Raising a lower bound one operator at a time: one C=N bond and one lone pair of formamidine with its N1–C bond stretched to 2.30 Å

Formamidine (CH₄N₂, SMILES NC=N, with its heavy atoms numbered from the left), with its N1–C bond stretched from 1.36 to 2.30 Å. Bond lengths in Å: C–N3 1.26. We keep 6 electrons in 5 localized RHF/6-31G* orbitals, and freeze the other 18. Filled in the mean field: 1 = σ(C–N3), 2 = sp(N3), 3 = π(C–N3). Empty: 4 = π*(C–N3), 5 = σ*(C–N3).

Let a_p and b_p remove an up and a down electron from orbital p, and E_pq = a_p†a_q + b_p†b_q. Then H = Σ h_pq E_pq + ½ Σ (pq|rs) (E_pq E_rs − δ_qr E_ps) is defined by these rounded integrals, with h_pq = h_qp and (pq|rs) = (qp|rs) = (rs|pq). Any others are set to zero. That can drop small repulsion integrals. With that and the rounding, this H is only a model of the active space. Energies are in millihartree.
h11 = −4026, h22 = −3269, h33 = −3036, h44 = −2632, h55 = −2542, h12 = −217, h14 = 2, h15 = 331, h24 = −1, h25 = 98, h34 = 367, h35 = −1, h45 = −3
(11|11) = 838, (11|22) = 520, (11|33) = 581, (11|44) = 555, (11|55) = 732, (22|22) = 710, (22|33) = 489, (22|44) = 464, (22|55) = 523, (33|33) = 519, (33|44) = 505, (33|55) = 549, (44|44) = 534, (44|55) = 554, (55|55) = 699
(12|12) = 33, (13|13) = 74, (14|14) = 26, (15|15) = 158, (23|23) = 40, (24|24) = 41, (25|25) = 34, (34|34) = 151, (35|35) = 32, (45|45) = 42
(11|12) = 5, (11|15) = −42, (11|25) = −50, (11|34) = −31, (22|12) = 39, (22|15) = −112, (22|25) = 9, (22|34) = −145, (33|12) = 14, (33|15) = −40, (33|25) = −23, (33|34) = −51, (44|12) = 5, (44|15) = −4, (44|25) = −22, (44|34) = −2, (55|12) = 4, (55|15) = −39, (55|25) = −35, (55|34) = −28
(12|15) = −26, (12|25) = −13, (12|34) = −21, (13|23) = 22, (13|24) = −30, (13|35) = −2, (13|45) = 50, (14|23) = −14, (14|24) = 7, (14|35) = 28, (14|45) = 4, (15|25) = −11, (15|34) = 117, (23|24) = −36, (23|35) = −13, (23|45) = 11, (24|35) = 6, (24|45) = −19, (25|34) = −15, (35|45) = 2

E₀ is the lowest energy of this finite-basis H for N↑ = 3 up and N↓ = 3 down electrons. Write u_p = a_p†a_p and d_p = b_p†b_p for the occupations. ⟨H⟩ is linear in the moments, the expectation values of normal-ordered products, which make up the reduced density matrices (RDMs). As H is real, we can take the state to be real, so that a product and its adjoint have the same moment. We also average every state over exchanging up and down, so that ⟨d1⟩ = ⟨u1⟩ and so on. Minimizing ⟨H⟩ over all values of the moments that meet a chosen set of necessary conditions is a semidefinite program, and gives a lower bound (the variational 2-RDM method, or bootstrap).

The N-representability conditions that we impose are:
- Sum rules: ⟨(N↑ − 3)X⟩ = ⟨(N↓ − 3)X⟩ = 0, where X is 1, a_p†a_q or b_p†b_q.
- Box bounds: a product of occupations has a moment between 0 and 1, and any other moment is within ±0.5.
- ⟨A†A⟩ ≥ 0 for each single operator A that is a product of one or two creators or annihilators.
- The square O†O has ⟨O†O⟩ ≥ 0 for every real combination O of the operators in a chosen basis, so that their moment matrix ⟨A†B⟩ is positive semidefinite. It has a block for each way of changing N↑ and N↓, up to exchanging them: a†a (with b†b and 1), a†b, aa, ba, a†a†, a†b†, a and a†. Complete blocks give the P (pair), Q (hole pair) and G (particle–hole) conditions.

This H is small enough to diagonalize, so we do that first. To make a trial state, we take the main kets of the exact lowest state, and optimize and round their amplitudes. This trial state, which we don't normalize, gives an upper bound. In its kets, pq creates the singlet pair a_p†b_q† + a_q†b_p†, and pp creates a_p†b_p†.
ψ = 100|11 22 33⟩ − 18|11 22 44⟩ − 5|22 33 55⟩ − 3|11 33 44⟩ − 3|15 22 34⟩ + 2|11 22 34⟩ − 2|11 22 55⟩ + 2|13 22 45⟩ + 2|22 44 55⟩ + |11 25 34⟩ − |11 33 55⟩
Its energy is U ≈ −12586.601, and its correlation energy, counted from its first ket, is 58. The orbitals hold 1.99, 2.00, 1.93, 0.07 and 0.01 electrons. By the gap we mean U minus the lower bound, and by a gain or loss a rise or fall of the lower bound. We also solve with complete blocks beforehand, and use that bound and E₀ to judge our progress and decide when to stop.

We start from 108 operators, and add 4 by a quick search that, after each solve, takes the candidate with the highest estimated gain per operator. That gives this basis:
Complete blocks: a, a†
Block a†a: all but a1†a2, a2†a1, a2†a3, a3†a2, a4†a2, a5†a2, b1†b2, b2†b4, b2†b5, b3†b2, b4†b2 and b5†b2
Block a†b: all but a1†b2, a2†b1, a2†b3, a2†b4, a2†b5, a3†b2, a4†b2 and a5†b2
Block aa: all but a2a1, a3a2, a4a2 and a5a2
Block ba: all but b2a1, b1a2, b3a2, b4a2, b5a2, b2a3, b2a4 and b2a5
Block a†a†: all but a1†a2†, a2†a3†, a2†a4† and a2†a5†
Block a†b†: all but a1†b2†, a2†b1†, a2†b3†, a2†b4†, a2†b5†, a3†b2†, a4†b2† and a5†b2†
The bound is then −12604.62.

At each step we look for single operators or small groups that would rule out the current minimizer, and shortlist them, mainly by cheap estimates that use ψ. We try each candidate by solving again, and keep the one that raises the bound most per operator. Those that we show or work through are picked afterwards: the winner, and a sample that favours large gains and violations. Choices are made before rounding, and ties or very near ties are broken arbitrarily. Gains, losses and computed bounds follow from the rounded gaps, so a very small gain or loss shows as zero. Moments, matrix entries, weights and other diagnostics are each rounded from unrounded values, so they can disagree in the last digits, or show as zero when small. Numbers are computed in floating point unless they are called proved. Proved bounds are rounded outwards, and the windows between them come from the printed numbers, as do percentages. By the minimizer we mean the optimal moments, taken near their analytic centre if they aren't unique.

The dual solution is a certificate: it writes ⟨H⟩ as the bound plus nonnegative terms, such as weighted squares. A term's slack is its value in ψ, so the slacks add up to the gap and show where the bound, or ψ, falls short. In a tight certificate, an operator's square can therefore have a large weight only if the operator nearly annihilates ψ. A certificate's split into squares isn't unique, so squares that we quote in different places can come from different splits.

Step 1. The gap is 18.02. We try 25 candidates.
The off-diagonal moments that lower the minimizer's energy most, relative to ψ, are ⟨a1†b2†b1a5⟩ = 0.10 (0.00 in ψ; coefficient −104 in ⟨H⟩, counting every term with this moment), ⟨a1†a5⟩ = −0.008 (−0.002 in ψ; coefficient 1324 in ⟨H⟩), ⟨d2a3†a4⟩ = 0.027 (0.016 in ψ; coefficient −580 in ⟨H⟩) and ⟨a1†b2†b3a4⟩ = 0.09 (0.00 in ψ; coefficient −56 in ⟨H⟩).
As a check, we then solve for each operator not yet in block a†a, with these gains: a1†a2 → 5.57; a2†a1 → 0.35; a2†a3 → 2.41; a3†a2 → 6.44; a4†a2 → 2.75; a5†a2 → 1.67; b1†b2 → 5.49; b2†b4 → 2.44; b2†b5 → 0.36; b3†b2 → 6.62; b4†b2 → 3.79; b5†b2 → 2.64.
And for each not yet in block a†b: a1†b2 → 0.36; a2†b1 → 0.06; a2†b3 → 0.19; a2†b4 → 3.55; a2†b5 → 4.64; a3†b2 → 0.84; a4†b2 → 2.18; a5†b2 → 1.84.
And for each not yet in block aa: a2a1 → 0.00; a3a2 → 0.00; a4a2 → 0.00; a5a2 → 0.59.
And for each not yet in block ba: b2a1 → 2.02; b1a2 → 2.02; b3a2 → 0.91; b4a2 → 0.16; b5a2 → 0.23; b2a3 → 0.91; b2a4 → 0.16; b2a5 → 0.23.
And for each not yet in block a†a†: a1†a2† → 0.00; a2†a3† → 0.22; a2†a4† → 0.19; a2†a5† → 0.00.
And for each not yet in block a†b†: a1†b2† → 6.17; a2†b1† → 6.17; a2†b3† → 2.75; a2†b4† → 0.04; a2†b5† → 0.06; a3†b2† → 2.75; a4†b2† → 0.04; a5†b2† → 0.06.
The best of these is also the best of our candidates. We keep b3†b2, which moves an electron from sp(N3) to π(C–N3). Since b3†b2 puts an electron into the nearly full π(C–N3), it nearly annihilates ψ, and its square averages to only 0.036 there. The new certificate has b3†b2 in the square of b4†b5 + 0.42 a1†a4 + 0.39 a2†a4 − 0.23 b3†b2 + …, with weight 281, and its cross terms with b3†b2 supply −55 of the coefficient −56 of ⟨a1†b2†b3a4⟩ in ⟨H⟩.

If a square averages to −v at the minimizer, forcing it up to zero should raise the bound by about kv²/2, where k is its stiffness. A new operator often gains more than that, since it allows other squares too. One extra solve gives the stiffness of every square: 1/k = gᵀ(∇²Φ)⁻¹g, where g is the gradient of that average with respect to the independent moments, and Φ = −μ Σ log det is the interior-point solver's barrier, summed over the blocks and scalar inequalities, at the central path's point with μ = gap/200.

Step 2. The gap is 11.40. We try 27 candidates, and show 11.
Slack in each block or other part of the certificate, leaving out any that rounds to zero: a†a 8.4, a†b 0.3, ba 0.6, a†a† 0.3, a†b† 1.8.
Terms with most slack, taking at most one from each block: the square of a2†a4 + 0.81 a3†a5 − 0.56 b1†b5 − 0.48 a4†a5 + … with weight 170 has 2.2; the square of a2†b2† + 0.13 a1†b1† + 0.11 a3†b3† + 0.09 a4†b4† + … with weight 385 has 1.6.
(a) The minimizer has ⟨a1†b4†b3a2⟩ = −0.026 (0.000 in ψ; coefficient −84 in ⟨H⟩), ⟨u2d3⟩ = 0.947 (0.963 in ψ), ⟨u1⟩ = 0.992, ⟨u2⟩ = 0.989, ⟨u3⟩ = 0.958, ⟨u4⟩ = 0.051 and ⟨u1d4⟩ = 0.046. For O = a3†b2† + 0.9 a4†b1†,
⟨O†O⟩ = [1 − ⟨u2⟩ − ⟨u3⟩ + ⟨u2d3⟩] + 0.81[1 − ⟨u1⟩ − ⟨u4⟩ + ⟨u1d4⟩] + 1.8⟨a1†b4†b3a2⟩ = 0.000 + 0.002 − 0.047 = −0.045, against 0.0030 in ψ.
Adding a3†b2† would give the enlarged matrix the lowest eigenvalue −0.027, whose eigenvector's square has stiffness 1200, which suggests a gain of 0.44. It gains 0.74.
(b) The minimizer has ⟨a1†b2†b1a5⟩ = 0.060 (0.00 in ψ; coefficient −104 in ⟨H⟩), ⟨u5⟩ = 0.01, ⟨u1u2⟩ = 0.98 and ⟨u1u5⟩ = 0.00. For O = a1†a2 − b1†b5,
⟨O†O⟩ = [⟨u2⟩ − ⟨u1u2⟩] + [⟨u5⟩ − ⟨u1u5⟩] − 2⟨a1†b2†b1a5⟩ = 0.009 + 0.010 − 0.120 = −0.101, against 0.012 in ψ.
Adding a1†a2 would give eigenvalue −0.061 and stiffness 710, so we expect 1.3. It gains 3.00.
(c) The minimizer has ⟨u4⟩ = 0.051 (0.036 in ψ). For A = a2†a4† and B = a1†a4†,
⟨A†A⟩ = 1 − ⟨u2⟩ − ⟨u4⟩ + ⟨u2u4⟩ = 0.0005
⟨A†B⟩ = −⟨a1†a2⟩ + ⟨u4a1†a2⟩ = −0.0056, ⟨B†B⟩ = 1 − ⟨u1⟩ − ⟨u4⟩ + ⟨u1u4⟩ = 0.005
So O = A + 0.7B has ⟨O†O⟩ = −0.0049, against 0.0019 in ψ.
Adding a2†a4† would give eigenvalue −0.0036 and stiffness 69000, so we expect 0.45. It gains 0.60.
Gains from other candidates: a2†a3 → 0.31; b1†b2 → 2.96; b4†b2 → 2.49; a1†b2 → 0.21; a2†b5 → 1.60; a1†b2† → 2.34; a2†b1† → 2.34; a2†b3† → 0.74.
We keep a1†a2, which moves an electron from sp(N3) to σ(C–N3). Since a1†a2 puts an electron into the nearly full σ(C–N3), it nearly annihilates ψ, and its square averages to only 0.0064 there. The new certificate has a1†a2 in the square of u1 + u5 − 0.6 a1†a2 − 1.31 + …, with weight 492.

Step 3. The gap is 8.40. We try 29 candidates, and show 8.
Off the diagonal, the energy is lowered most by ⟨a1†a5⟩ = −0.0047 (−0.0015 in ψ; coefficient 1324 in ⟨H⟩), ⟨a1†b1†b5a5⟩ = −0.064 (−0.051 in ψ; coefficient 316 in ⟨H⟩) and ⟨a1†a2⟩ = 0.004 (0.001 in ψ; coefficient −868 in ⟨H⟩).
The minimizer has ⟨a1†b2†b4a4⟩ = −0.04 (0.00 in ψ; coefficient 28 in ⟨H⟩) and ⟨a1†b2†b3a3⟩ = −0.0033 (0.0000 in ψ; coefficient 88 in ⟨H⟩). For A = a1†b2†, B = a3†b3† and C = a4†b4†,
⟨A†A⟩ = 1 − ⟨u1⟩ − ⟨u2⟩ + ⟨u1d2⟩ = 0.002
⟨A†B⟩ = ⟨a1†b2†b3a3⟩ = −0.003, ⟨B†B⟩ = 1 − 2⟨u3⟩ + ⟨u3d3⟩ = 0.036
⟨A†C⟩ = ⟨a1†b2†b4a4⟩ = −0.036, ⟨B†C⟩ = ⟨a3†b3†b4a4⟩ = −0.180, ⟨C†C⟩ = 1 − 2⟨u4⟩ + ⟨u4d4⟩ = 0.95
So O = A + 0.9B + 0.2C has ⟨O†O⟩ = −0.015, against 0.0018 in ψ.
Adding a1†b2† would give eigenvalue −0.012 and stiffness 7400, so we expect 0.53. It gains 1.02.
Other candidates:
add | lowest eigenvector of the enlarged matrix | eigenvalue −v | eigenvector's square in ψ | k | kv²/2 | gain
a4†a2, b2†b4 | 0.7 b2†b4 + 0.5 a3†a5 + 0.3 b1†b4 + 0.3 a2†a4 + … | −0.0076 | 0.0062 | 27000 | 0.78 | 2.00
b4†b2 | 0.6 a2†a4 + 0.6 b3†b5 + 0.4 a1†a4 + 0.08 b4†b2 + … | −0.0068 | 0.0056 | 41000 | 0.95 | 1.79
b5†b2 | 0.6 a2†a5 − 0.5 b3†b4 − 0.4 a3†a4 + 0.07 b5†b2 + … | −0.0042 | 0.0043 | 130000 | 1.1 | 1.66
a2†b5 | 0.6 a1†b5 + 0.6 a2†b5 + 0.4 a4†b4 − 0.2 a2†b2 + … | −0.0022 | 0.0011 | 24000 | 0.06 | 0.15
a2†a3† | 0.8 a2†a3† − 0.5 a1†a3† + 0.1 a1†a4† + 0.06 a4†a5† + … | −0.0021 | 0.0010 | 100000 | 0.22 | 0.30
a2†b1† | 0.7 a2†b1† + 0.5 a3†b3† − 0.3 a4†b3† + 0.2 a2†b2† + … | −0.012 | 0.0020 | 7400 | 0.53 | 1.02
a5†b2† | 0.6 a1†b5† + 0.6 a5†b2† + 0.3 a2†b2† + 0.3 a3†b4† + … | −0.0012 | 0.00081 | 88000 | 0.06 | 0.16
We keep b4†b2, which moves an electron from sp(N3) to π*(C–N3).

Step 4. The gap is 6.61. We try 28 candidates, and show 11.
Slack by part: a†a 5.1, a†b 0.3, ba 0.3, a†a† 0.1, a†b† 0.8.
(a) The minimizer has ⟨a1†b2†b4a3⟩ = 0.007 (0.000 in ψ; coefficient −120 in ⟨H⟩) and ⟨u4⟩ = 0.044 (0.036 in ψ). For A = a1†b2† and B = a3†b4†,
⟨A†A⟩ = 1 − ⟨u1⟩ − ⟨u2⟩ + ⟨u1d2⟩ = 0.0016
⟨A†B⟩ = ⟨a1†b2†b4a3⟩ = 0.0068, ⟨B†B⟩ = 1 − ⟨u3⟩ − ⟨u4⟩ + ⟨u3d4⟩ = 0.005
So O = A − 0.8B has ⟨O†O⟩ = −0.0061, against 0.0027 in ψ.
Adding a1†b2† would give eigenvalue −0.0082 and stiffness 9800, so we expect 0.33. It gains 0.52.
(b) The minimizer has ⟨a1†b2†b4a3⟩ = 0.007 (0.000 in ψ; coefficient −120 in ⟨H⟩) and ⟨u4⟩ = 0.044 (0.036 in ψ). For A = a2†b1† and B = a4†b3†,
⟨A†A⟩ = 1 − ⟨u1⟩ − ⟨u2⟩ + ⟨u1d2⟩ = 0.0016
⟨A†B⟩ = ⟨a1†b2†b4a3⟩ = 0.0068, ⟨B†B⟩ = 1 − ⟨u3⟩ − ⟨u4⟩ + ⟨u3d4⟩ = 0.005
So O = A − 0.8B has ⟨O†O⟩ = −0.0061, against 0.0027 in ψ.
Adding a2†b1† would give eigenvalue −0.0082 and stiffness 9800, so we expect 0.33. It gains 0.52.
(c) The minimizer has ⟨a2†b2†b5a5⟩ = −0.040 (−0.010 in ψ; coefficient 68 in ⟨H⟩) and ⟨a1†b2†b5a5⟩ = 0.028 (0.000 in ψ; coefficient −44 in ⟨H⟩). For A = a2†a5, B = b5†b2, C = a4†a3 and D = b5†b1,
⟨A†A⟩ = ⟨u5⟩ − ⟨u2u5⟩ = 0.00214
⟨A†B⟩ = ⟨a2†b2†b5a5⟩ = −0.040, ⟨B†B⟩ = ⟨u2⟩ − ⟨u2u5⟩ = 0.99
⟨A†C⟩ = −⟨a2†a3†a5a4⟩ = 0.028, ⟨B†C⟩ = ⟨a2†b4†b3a5⟩ = −0.01, ⟨C†C⟩ = ⟨u3⟩ − ⟨u3u4⟩ = 0.96
⟨A†D⟩ = ⟨a1†b2†b5a5⟩ = 0.028, ⟨B†D⟩ = ⟨a1†a2⟩ − ⟨u5a1†a2⟩ = 0.00, ⟨C†D⟩ = ⟨a1†b4†b3a5⟩ = 0.01, ⟨D†D⟩ = ⟨u1⟩ − ⟨u1u5⟩ = 0.99
So O = A + 0.04B − 0.03C − 0.03D has ⟨O†O⟩ = −0.0010, against 0.0023 in ψ.
Adding b5†b2 would give eigenvalue −0.0034 and stiffness 180000, so we expect 1.0. It gains 1.55.
Gains from other candidates: a4†a2 → 0.11; a5†a2 and b2†b5 → 1.65; a1†b2 → 0.13; a2†b1 → 0.14; a2†b3, a2†b4 and a3†b2 → 0.30; a2†b4 → 0.13; a2†a4† → 0.29; a2†b3† → 0.07.
We keep b5†b2, which moves an electron from sp(N3) to σ*(C–N3).

Step 5. The gap is 5.06. We try 26 candidates, and show 12.
Terms with most slack: the square of a1†a5 + 0.63 a3†a4 + 0.43 b3†b4 − 0.82 + … with weight 596 has 1.2; the square of a2†b2† + 0.44 a1†b1† + 0.18 a3†b3† + 0.08 a4†b4† + … with weight 372 has 0.25.
(a) The minimizer has ⟨u2d4⟩ = 0.042 (0.035 in ψ) and ⟨a2†b5†b4a3⟩ = 0.0021 (0.0005 in ψ; coefficient 44 in ⟨H⟩). For A = a2†b4, B = a3†b5, C = a4†b5 and D = a4†b1,
⟨A†A⟩ = ⟨u4⟩ − ⟨u2d4⟩ = 0.0019
⟨A†B⟩ = −⟨a2†b5†b4a3⟩ = −0.0021, ⟨B†B⟩ = ⟨u5⟩ − ⟨u3d5⟩ = 0.0044
⟨A†C⟩ = −⟨a2†b5†b4a4⟩ = 0.0016, ⟨B†C⟩ = −⟨d5a3†a4⟩ = 0.0005, ⟨C†C⟩ = ⟨u5⟩ − ⟨u4d5⟩ = 0.003
⟨A†D⟩ = −⟨a1†b2†b4a4⟩ = 0.007, ⟨B†D⟩ = −⟨a1†b3†b4a5⟩ = 0.053, ⟨C†D⟩ = ⟨a1†a5⟩ − ⟨d4a1†a5⟩ = −0.003, ⟨D†D⟩ = ⟨u1⟩ − ⟨u1d4⟩ = 0.95
So O = A + B − 0.5C − 0.07D has ⟨O†O⟩ = −0.0032, against 0.0020 in ψ.
Adding a2†b4 would give eigenvalue −0.0020 and stiffness 38000, so we expect 0.08. It gains 0.09.
(b) The minimizer has ⟨a1†b2†b3a4⟩ = 0.006 (0.000 in ψ; coefficient −56 in ⟨H⟩) and ⟨u4⟩ = 0.044 (0.036 in ψ). For A = a1†b2† and B = a4†b3†,
⟨A†A⟩ = 1 − ⟨u1⟩ − ⟨u2⟩ + ⟨u1d2⟩ = 0.0016
⟨A†B⟩ = ⟨a1†b2†b3a4⟩ = 0.0065, ⟨B†B⟩ = 1 − ⟨u3⟩ − ⟨u4⟩ + ⟨u3d4⟩ = 0.005
So O = A − 0.8B has ⟨O†O⟩ = −0.0056, against 0.0027 in ψ.
Adding a1†b2† would give eigenvalue −0.0085 and stiffness 9200, so we expect 0.33. It gains 0.59.
(c) The minimizer has ⟨a1†b2†b3a4⟩ = 0.006 (0.000 in ψ; coefficient −56 in ⟨H⟩) and ⟨u4⟩ = 0.044 (0.036 in ψ). For A = a2†b1† and B = a3†b4†,
⟨A†A⟩ = 1 − ⟨u1⟩ − ⟨u2⟩ + ⟨u1d2⟩ = 0.0016
⟨A†B⟩ = ⟨a1†b2†b3a4⟩ = 0.0065, ⟨B†B⟩ = 1 − ⟨u3⟩ − ⟨u4⟩ + ⟨u3d4⟩ = 0.005
So O = A − 0.8B has ⟨O†O⟩ = −0.0056, against 0.0027 in ψ.
Adding a2†b1† would give eigenvalue −0.0085 and stiffness 9200, so we expect 0.33. It gains 0.59.
Gains from other candidates: a2†a3 → 0.21; a3†a2 → 0.05; a4†a2 → 0.08; a5†a2 → 0.28; b2†b5 → 0.09; a2†b1 → 0.08; b5a2 and b2a5 → 0.06; a2†a4† → 0.28; a2†b5† → 0.05.
We keep a1†b2†, which puts a pair into σ(C–N3) and sp(N3).

Step 6. The gap is 4.47. We try 29 candidates, and show 8.
Off the diagonal, the energy is lowered most by ⟨a1†a5⟩ = −0.0044 (−0.0015 in ψ; coefficient 1324 in ⟨H⟩), ⟨a1†b1†b5a5⟩ = −0.062 (−0.051 in ψ; coefficient 316 in ⟨H⟩), ⟨a3†b3†b4a4⟩ = −0.181 (−0.173 in ψ; coefficient 302 in ⟨H⟩) and ⟨d2a3†a4⟩ = 0.0185 (0.0157 in ψ; coefficient −580 in ⟨H⟩).
add | eigenvector | −v | in ψ | k | kv²/2 | gain
a5†a2 | 0.7 a3†a4 + 0.7 b3†b4 + 0.1 b4†b3 − 0.03 a5†a2 + … | −0.00056 | 0.0013 | 1100000 | 0.17 | 0.25
b2†b4 | 0.7 a2†a4 + 0.6 b2†b4 − 0.3 a3†a5 − 0.2 b3†b5 + … | −0.0013 | 0.0016 | 30000 | 0.03 | 0.09
a2†b5 | 0.7 a2†b5 + 0.5 a3†b3 + 0.4 a4†b4 + 0.3 a1†b5 + … | −0.0029 | 0.00038 | 20000 | 0.08 | 0.18
a1†a2† | 0.8 a1†a5† + 0.6 a3†a4† − 0.3 a1†a2† + … | −0.000077 | 0.00015 | 500000 | <0.01 | 0.01
a2†a4† | 0.9 a2†a4† + 0.4 a1†a4† + 0.05 a3†a5† − 0.03 a1†a3† + … | −0.00051 | 0.00036 | 410000 | 0.05 | 0.08
a2†b1† | 0.6 a1†b2† + 0.6 a2†b1† − 0.3 a3†b4† − 0.3 a4†b3† + … | −0.0010 | 0.0018 | 28000 | 0.01 | 0.03
a2†b3† | 0.8 a2†b3† + 0.4 a4†b1† + 0.3 a1†b3† + 0.3 a1†b4† + … | −0.0020 | 0.00083 | 55000 | 0.11 | 0.14
a2†b4† | 0.7 a2†b4† − 0.5 a3†b1† + 0.3 a1†b4† − 0.2 a1†b3† + … | −0.00051 | 0.00061 | 65000 | 0.01 | 0.02
We keep a5†a2, which moves an electron from sp(N3) to σ*(C–N3).

Step 7. The gap is 4.22. We try 26 candidates, and show 11.
(a) The minimizer has ⟨u2d3⟩ = 0.956 (0.963 in ψ) and ⟨u4⟩ = 0.043 (0.036 in ψ). For A = a3†b2†, B = a1†b4† and C = a4†b1†,
⟨A†A⟩ = 1 − ⟨u2⟩ − ⟨u3⟩ + ⟨u2d3⟩ = 0
⟨A†B⟩ = ⟨a1†b4†b2a3⟩ = −0.0012, ⟨B†B⟩ = 1 − ⟨u1⟩ − ⟨u4⟩ + ⟨u1d4⟩ = 0.0032
⟨A†C⟩ = ⟨a1†b4†b3a2⟩ = −0.0012, ⟨B†C⟩ = ⟨a1†b4†b1a4⟩ = −0.0026, ⟨C†C⟩ = 1 − ⟨u1⟩ − ⟨u4⟩ + ⟨u1d4⟩ = 0.0032
So O = A + 0.6B + 0.6C has ⟨O†O⟩ = −0.0024, against 0.0019 in ψ.
Adding a3†b2† would give eigenvalue −0.0022 and stiffness 57000, so we expect 0.14. It gains 0.18.
(b) The minimizer has ⟨a2†b4†b5a4⟩ = 0.0034 (0.0000 in ψ; coefficient −76 in ⟨H⟩) and ⟨a2†b3†b5a3⟩ = 0.0027 (0.0000 in ψ; coefficient −52 in ⟨H⟩). For A = a2†b5, B = a3†b3 and C = a4†b4,
⟨A†A⟩ = ⟨u5⟩ − ⟨u2d5⟩ = 0.0016
⟨A†B⟩ = −⟨a2†b3†b5a3⟩ = −0.0027, ⟨B†B⟩ = ⟨u3⟩ − ⟨u3d3⟩ = 0.004
⟨A†C⟩ = −⟨a2†b4†b5a4⟩ = −0.0034, ⟨B†C⟩ = −⟨a3†b4†b3a4⟩ = −0.0024, ⟨C†C⟩ = ⟨u4⟩ − ⟨u4d4⟩ = 0.006
So O = A + 0.7B + 0.6C has ⟨O†O⟩ = −0.0042, against 0.00078 in ψ.
Adding a2†b5 would give eigenvalue −0.0030 and stiffness 18000, so we expect 0.08. It gains 0.19.
(c) The minimizer has ⟨u2d3⟩ = 0.956 (0.963 in ψ). For A = a2†b3† and B = a1†b4†,
⟨A†A⟩ = 1 − ⟨u2⟩ − ⟨u3⟩ + ⟨u2d3⟩ = 0
⟨A†B⟩ = ⟨a1†b4†b3a2⟩ = −0.0012, ⟨B†B⟩ = 1 − ⟨u1⟩ − ⟨u4⟩ + ⟨u1d4⟩ = 0.0032
So O = A + 0.3B has ⟨O†O⟩ = −0.00043, against 0.00042 in ψ.
Adding a2†b3† would give eigenvalue −0.0022 and stiffness 57000, so we expect 0.14. It gains 0.18.
Gains from other candidates: a3†a2 → 0.09; b2†b5 → 0.02; a1†b2 → 0.05; b5a2 and b2a5 → 0.02; a1†a2† → 0.01; a2†a4† → 0.08; a2†b1† → 0.04; a2†b5† → 0.02.
We keep a2†b5, which moves an electron from σ*(C–N3) to sp(N3) and flips its spin.

Step 8. The gap is 4.03. We try 29 candidates, and show 11.
Slack by part: single operators 0.01, a†a 3.16, a†b 0.27, ba 0.10, a†a† 0.10, a†b† 0.39.
(a) The minimizer has ⟨u2d3⟩ = 0.957 (0.963 in ψ). For A = a2†b3†, B = a1†b3† and C = a4†b5†,
⟨A†A⟩ = 1 − ⟨u2⟩ − ⟨u3⟩ + ⟨u2d3⟩ = 0
⟨A†B⟩ = −⟨a1†a2⟩ + ⟨d3a1†a2⟩ = −0.0018, ⟨B†B⟩ = 1 − ⟨u1⟩ − ⟨u3⟩ + ⟨u1d3⟩ = 0.0039
⟨A†C⟩ = ⟨a2†b3†b5a4⟩ = −0.013, ⟨B†C⟩ = ⟨a1†b3†b5a4⟩ = −0.024, ⟨C†C⟩ = 1 − ⟨u4⟩ − ⟨u5⟩ + ⟨u4d5⟩ = 0.96
So O = A + 0.5B + 0.03C has ⟨O†O⟩ = −0.0015, against 0.00068 in ψ.
Adding a2†b3† would give eigenvalue −0.0019 and stiffness 53000, so we expect 0.10. It gains 0.12.
(b) The minimizer has ⟨u4⟩ = 0.043 (0.036 in ψ). For A = a2†a4† and B = a1†a4†,
⟨A†A⟩ = 1 − ⟨u2⟩ − ⟨u4⟩ + ⟨u2u4⟩ = 0
⟨A†B⟩ = −⟨a1†a2⟩ + ⟨u4a1†a2⟩ = −0.0013, ⟨B†B⟩ = 1 − ⟨u1⟩ − ⟨u4⟩ + ⟨u1u4⟩ = 0.005
So O = A + 0.2B has ⟨O†O⟩ = −0.00032, against 0.00019 in ψ.
Adding a2†a4† would give eigenvalue −0.00037 and stiffness 470000, so we expect 0.03. It gains 0.04.
(c) The minimizer has ⟨u4⟩ = 0.043 (0.036 in ψ). For A = a2†b4†, B = a1†b4† and C = a5†b3†,
⟨A†A⟩ = 1 − ⟨u2⟩ − ⟨u4⟩ + ⟨u2d4⟩ = 0.00057
⟨A†B⟩ = −⟨a1†a2⟩ + ⟨d4a1†a2⟩ = −0.00005, ⟨B†B⟩ = 1 − ⟨u1⟩ − ⟨u4⟩ + ⟨u1d4⟩ = 0.0028
⟨A†C⟩ = ⟨a2†b4†b3a5⟩ = −0.0048, ⟨B†C⟩ = ⟨a1†b4†b3a5⟩ = 0.0073, ⟨C†C⟩ = 1 − ⟨u3⟩ − ⟨u5⟩ + ⟨u3d5⟩ = 0.036
So O = A − 0.5B + 0.2C has ⟨O†O⟩ = −0.00062, against 0.00065 in ψ.
Adding a2†b4† would give eigenvalue −0.00068 and stiffness 38000, so we expect 0.01. It gains 0.02.
Gains from other candidates: a4†a2 → 0.07; a4†a2 and b2†b4 → 0.11; a2†b1 → 0.10; a5†b2 → 0.01; a2†a3† → 0.02; a2†a5† → 0.03; a2†b1† → 0.04; a3†b2† → 0.12.
We keep a2†b3†, which puts a pair into sp(N3) and π(C–N3).

With 8 operators added, the bound is −12590.51 and the gap is 3.91. We stop here, because little is left to gain in this way.

To judge what completing one block would gain, we can add up kv²/2 over the negative eigenvectors that it would have at the last minimizer:
block | lowest eigenvalue | Σ kv²/2 | gain
a†a | −0.0012 | 0.09 | 0.28
a†b | −0.0011 | 0.12 | 0.27
aa | 0.0002 | 0 | 0.00
ba | −0.00026 | 0.02 | 0.03
a†a† | −0.00050 | 0.05 | 0.16
a†b† | −0.0023 | 0.14 | 0.40
Completing every block, which gives all of P, Q and G, would leave a gap of 3.18. Adding the T1 and T2 conditions as well, ⟨O†O + OO†⟩ ≥ 0 for every cubic O, would leave 1.031.

The sum-of-squares certificate for the conditions that we chose, rounded to rational numbers and verified in exact arithmetic, proves E₀ ≥ −12590.52. These are some of its main squares:
weight | operator | slack
775 | u5 + 0.9 u1 + 0.57 u4 − 1.06 + … | 0.64
720 | b1†b5 + 0.53 a1†a5 + 0.22 b3†b4 + 0.15 u4 + … | 0.40
508 | a1†a5 + 0.21 a3†a4 − 0.1 a2†a5 + 0.09 b4†b3 + … | 0.22
323 | a1†b5 + 0.35 a3†b4 + 0.21 a2†b5 − 0.2 a5†b5 + … | 0.09
138 | b5a5 + 0.53 b4a4 + 0.12 b3a3 + 0.06 b1a1 + … | 0.10
117 | a5†b5 + 0.7 a4†b4 − 0.69 a3†b4 + 0.69 a1†b1 + … | 0.10
To see why u1 and the constant go together, note that u1|11 22 33⟩ = |11 22 33⟩. So this ket of ψ is annihilated by u1 − 1. Its square averages to 0.006 in ψ, against 1.0 for u1 alone.
Note that b5a5|22 33 55⟩ = b1a1|11 22 33⟩. These kets have amplitudes −5 and 100 in ψ, so they cancel in b5a5 + 0.05 b1a1. Its square averages to 0.00060 in ψ, against 0.0033 for b5a5 alone.

With the trial state, we have proved −12590.52 ≤ E₀ ≤ −12586.60, a window of 3.92, or 6.8% of ψ's correlation energy. Our earlier diagonalization gave E₀ ≈ −12587.62, so the lower bound is off by 2.90 and the upper by 1.02.